Lattice gas on the Shastry–Sutherland lattice, with a hard core, V₆ and V₈

The infinite Shastry–Sutherland lattice has sites (1,−2), (−2,−1), (2,1), (−1,2), repeated with periods (6,0) and (0,6), with metric R² = x² + y². Each site has an occupation n = 0 or 1, and H = Σ V nᵢnⱼ, counting each pair once, with couplings labelled by symmetry class. No two particles may form a pair of class 1, 2, 3, 4 or 5.

class | R² | example | pairs per site
1 | 8 | (4,−1) to (2,1) | 1/2
2 | 10 | (2,1) to (−1,2) | 2
3 | 20 | (−2,−1) to (2,1) | 1
4 | 32 | (1,−2) to (5,2) | 1/2
5 | 34 | (1,−2) to (−4,1) | 2
6 | 36 | (−4,1) to (2,1) | 2
8 | 68 | (4,−1) to (−4,1) | 1

Bound the least energy per site E₀ at each density θ from 0 to close packing, for (V₆, V₈) = (20, 3) and (10, −7).

With spatial averages θ = ⟨n⟩ and P = ⟨nᵢnⱼ⟩, the energy per site is E = 2V₆P₆ + V₈P₈. An inequality that holds in every state of a small cluster can be averaged over all the cluster's symmetry images. That makes it a linear constraint on these moments in any configuration, periodic or not. Below, a, b, c, … are the values on a cluster's sites, in order, and brackets give the classes of their pairs. Coexisting domains of two structures attain the chord between their points (θ, E). Kanamori's method proves a chord to be E₀ by writing E minus the chord as a sum of nonnegative terms.

For (20, 3), E = 40P₆ + 3P₈. A search of periodic cells suggests these structures, with moments (θ, P₆, P₈):
I: the empty lattice; (0, 0, 0); E = 0
II: particles only where x − y ≡ 1 mod 12 (8-site cell); (1/8, 0, 0); E = 0
III: particles only where 4x + y ≡ 0, 10 mod 15 (20-site cell); (3/20, 0, 1/10); E = 3/10
IV: particles only where y ≡ 1, 8 mod 15 (20-site cell); (1/5, 1/10, 1/10); E = 43/10
V: particles only where x + y ≡ 2 mod 3 (4-site cell); (1/4, 1/4, 0); E = 10

Chord I–II is exact, as E = 40P₆ + 3P₈ ≥ 0.
On the 8-site cluster a (−1,−4), b (1,−2), c (−2,−1), d (4,−1), e (−4,1), f (2,1), g (−1,2), k (1,4) [ab, ac, ad, ae, af, bc, bd, be, bf, bg, ce, cf, cg, ck, df, dg, dk, eg, ek, fg, fk, gk excluded; ag, bk, cd, ef in class 6; ak, de in 8], the integer N = a+b+c+d+e+f+g+k has ⟨N⟩ = 8θ and ⟨N²⟩ = 8θ + 8P₆ + 4P₈, so (N−1)(N−2) ≥ 0 gives L₁ = 1 − 8θ + 4P₆ + 2P₈ ≥ 0.
Chord II–III is exact, as E − (12θ − 3/2) = (3/2)L₁ + 34P₆ ≥ 0.
On the 10-site cluster a (1,−2), b (−2,−1), c (4,−1), d (−4,1), e (2,1), f (−1,2), g (1,4), k (−2,5), l (4,5), m (2,7), add these lines, whose means follow the arrows:
  l − (a + b + d + e + f + g + k) → −6θ
  ag + bc + bk + de − cl → 3P₆
  −cm → −P₈
  ak − al → 0, in a further class 7, with R² = 58
  dm − bl → 0, in a further class 9, with R² = 72
Over 38 allowed states the least sum is −1, so L₂ = 1 − 6θ + 3P₆ − P₈ ≥ 0.
Chord III–IV is exact, as E − (80θ − 117/10) = (49/10)L₁ + (34/5)L₂ ≥ 0.
On (4,−1), (−4,1), (2,1) [ac excluded; bc in 6; ab in 8], (a−b+c)(a−b+c−1) ≥ 0 gives L₃ = θ − P₆ − P₈ ≥ 0.
Chord IV–V is exact, as E − (114θ − 37/2) = (37/2)L₁ + 34L₃ ≥ 0.
Also 1/4 − θ = (1/4)L₁ + L₃ + (1/2)P₈, so V is close-packed.

So at chemical potential μ the ground state has θ = 1/8 for 0 < μ < 12, θ = 3/20 for 12 < μ < 80 and θ = 1/5 for 80 < μ < 114. A linear program at fixed θ also bounds E₀, starting from the range that the one-site moment leaves each term alone (Fréchet's inequalities). The table gives its bound at the θ of II, III, IV and V as larger clusters are admitted, and the worst gap there, relative to |E| = 10 of V.

θ | 1/8 | 3/20 | 1/5 | 1/4 | gap
each term alone (Fréchet) | 0 | 0 | 0 | 0 | 100%
plus L on ≤ 3 sites | 0 | 0 | 0 | 0 | 100%
plus L on ≤ 8 sites | 0 | 3/10 | 43/10 | 10 | 0
plus L on ≤ 10 sites | 0 | 3/10 | 43/10 | 10 | 0

For (10, −7), E = 20P₆ − 7P₈. The candidates are:
I: θ = 0, E = 0
VI: particles only where x − y ≡ 1, 11 mod 24 (16-site cell); (1/8, 0, 1/8); E = −7/8
III: θ = 3/20, E = −7/10
IV: θ = 1/5, E = 13/10
V: θ = 1/4, E = 5

Chord I–VI is exact, as E + 7θ = 7L₃ + 27P₆ ≥ 0.
On a (1,−2), b (−2,−1), c (4,−1), d (−4,1), e (2,1), f (−1,2), g (5,2), k (−5,4), l (1,4), m (−2,5), o (4,5), p (2,7), r (−1,8), add:
  d + p − (b + e + f + l + m + o) → −4θ
  al + bc + bm + co + fg + mo − (de + ep) → 4P₆
  −2(cd + cp) → −4P₈
  bo + dp − (ak + gr) → 0, in class 9
  br + ko − (ap + dg) → 0, in a further class 11, with R² = 82
Over 72 allowed states the least sum is −1, so L₄ = 1 − 4θ + 4P₆ − 4P₈ ≥ 0.
Chord VI–III is exact, as E − (7θ − 7/4) = (7/4)L₄ + 13P₆ ≥ 0.
On a (−1,−4), b (5,−4), c (1,−2), d (7,−2), e (−2,−1), f (4,−1), g (−4,1), k (2,1), l (8,1), m (−1,2), o (5,2), p (1,4), r (7,4), s (4,5), add:
  d + s − (m + p) − 2l − 3(c + f + k + o) → −14θ
  3fs + 2kl + cp + mo → 7P₆
  −2mr − 3br − 4ad → −9P₈
  2cl − (cs + ds) → 0, in class 7
  3bm + dp − 4es → 0, in class 9
  3dm + bp − 4gs → 0, in a further class 10, with R² = 80
Over 102 allowed states the least sum is −3, so L₅ = 3 − 14θ + 7P₆ − 9P₈ ≥ 0.
Chord III–IV is exact, as E − (40θ − 67/10) = (131/50)L₁ + (34/25)L₅ ≥ 0.
Chord IV–V is exact, as E − (74θ − 27/2) = (27/2)L₁ + 34L₃ ≥ 0.
So θ = 1/8 for −7 < μ < 7, θ = 3/20 for 7 < μ < 40 and θ = 1/5 for 40 < μ < 74. At θ = 1/4 the linear program's bound, with Fréchet's inequalities always kept, drops from 5 to 53/16 without L₁ and 33/10 without L₃. No other single L matters there.

The searches whose results were kept took 0.2 s, with candidate clusters and inequalities already listed.